24 bosons on Haldane's sphere at 2l = 7 with Gaussian repulsion

N = 24 bosons share the 8 orbitals of one Landau level on a sphere, a finite shell with l = 7/2. That is one flux quantum above the value 2l = (1/3) N − 2 of the Read–Rezayi ν = 3 state. With n_m the number of pairs of angular momentum 2l − m (m even), and Haldane's pseudopotentials V_m as coefficients,
H = 0.865 n₀ + 0.677 n₂ + 0.567 n₄ + 0.513 n₆.
These are the rounded values for exp(−r²/18) in the n = 0 Landau level, with r the chord in magnetic lengths ℓ and radius √(7/2). There is no neutralizing background. Bound the ground-state energy E.

Bounds are rounded outwards (lower ones down, upper ones up), and the certificate's constant down. Gaps come from the printed numbers.

The 4 numbers n_m ≥ 0 sum to 276. Spread evenly over the pair states they give 198.797, the mean energy of all 2,629,575 states. The occupations 80009007 of the L_z orbitals give E ≤ 190.887. An unrestricted condensate (0.2 s) gives E ≤ 191.910. The best vector in 48,417 occupation states (5 s) gives E ≤ 189.257. Gaps to the best upper bound are given as shares of the 9.540 gained below that mean.

Minimizing ⟨H⟩ over mean n_m, under conditions that every state obeys, bounds E from below. The rank-k density multipole has the square G_k = 24 + 2 Σ R_k(m) n_m ≥ 0, where the 6j symbol in R_k(m) = 8(−1)^m{7/2 7/2 7−m; 7/2 7/2 k} makes it a polynomial in x = (7 − m)(8 − m)/31.5 − 1: R₁ = x, R₂ = (63 x² + 2 x − 21)/40.
With G₁ alone, the minimum 187.112 has n₀ = 18/13 and n₂ ≈ 274.62, where R₁ ≈ 0.778, −0.048 and G₁ = 0. Dually, with rounded multipliers, every V_m ≥ 0.6878 + 0.2278 R₁, and Σ R_k n_m ≥ −12, so E ≥ 276·0.6878 − 12·0.2278 ≥ 187.099.
With G₁ and G₂ alone, the minimum 189.214 has n₀ ≈ 60.26, n₂ ≈ 161.08 and n₆ = 164/3, where R₂ ≈ 0.467, −0.524, 0.810 and G₁ = G₂ = 0. Dually, again with rounded multipliers, every V_m ≥ 0.6953 + 0.2085 R₁ + 0.0160 R₂, so E ≥ 276·0.6953 − 12·0.2245 ≥ 189.208.
Each row gives the bound, and the multipole that its minimum violates most, both from unrounded n_m.
conditions | E ≥ | gap | worst multipole | time
G_k, k ≤ 1 | 187.112 | 22% | G₂ = −262 | <1 ms
G_k, k ≤ 2 | 189.214 | 0.45% | G₃ = −22 | <1 ms
G_k, k ≤ 3 | 189.214 | 0.45% | all ≥ 0 | <1 ms
Onsager's choice, subtracting the potential's own multipole expansion, gives 189.081 (gap 1.8%).

A rounded certificate for the full linear program subtracts
0.10427 G₁ + 0.00801 G₂
from H, leaving the constant −2.694720 and pair energies ≥ 0.695321. So E ≥ 276·0.695321 − 2.694720 ≥ 189.213. The unrounded certificate, which isn't printed, proves the stronger 189.214.

In all, 189.214 ≤ E ≤ 189.257, with the lower bound from the unrounded certificate.

The mean n_m at each optimum, and the structure factor from all the unrounded n_m (uncertified):
m | x | spread evenly | linear program | best trial
0 | 0.78 | 115.00 | 62.13 | 68.23
2 | −0.05 | 84.33 | 152.23 | 126.67
4 | −0.62 | 53.67 | 14.64 | 53.27
6 | −0.94 | 23.00 | 47.00 | 27.82
G_k/24 for k = 1, …, 7, linear program: 0, 0, 0, 7.92, 5.48, 1.90, 4.51.
Best trial: 0.00, 0.21, 2.42, 5.01, 4.75, 3.83, 3.92.

Adding ⟨H⟩ ≤ 189.257 and extremizing each quantity proves that every ground state has 62.13 ≤ ⟨n₀⟩ ≤ 75.06, 94.52 ≤ ⟨n₂⟩ ≤ 152.27, 25.85 ≤ ⟨G₄⟩ ≤ 190.19 and G₁ ≤ 0.404. As L(L + 1) = 15.75 G₁, its angular momentum is L ≤ 2, out of a possible 84.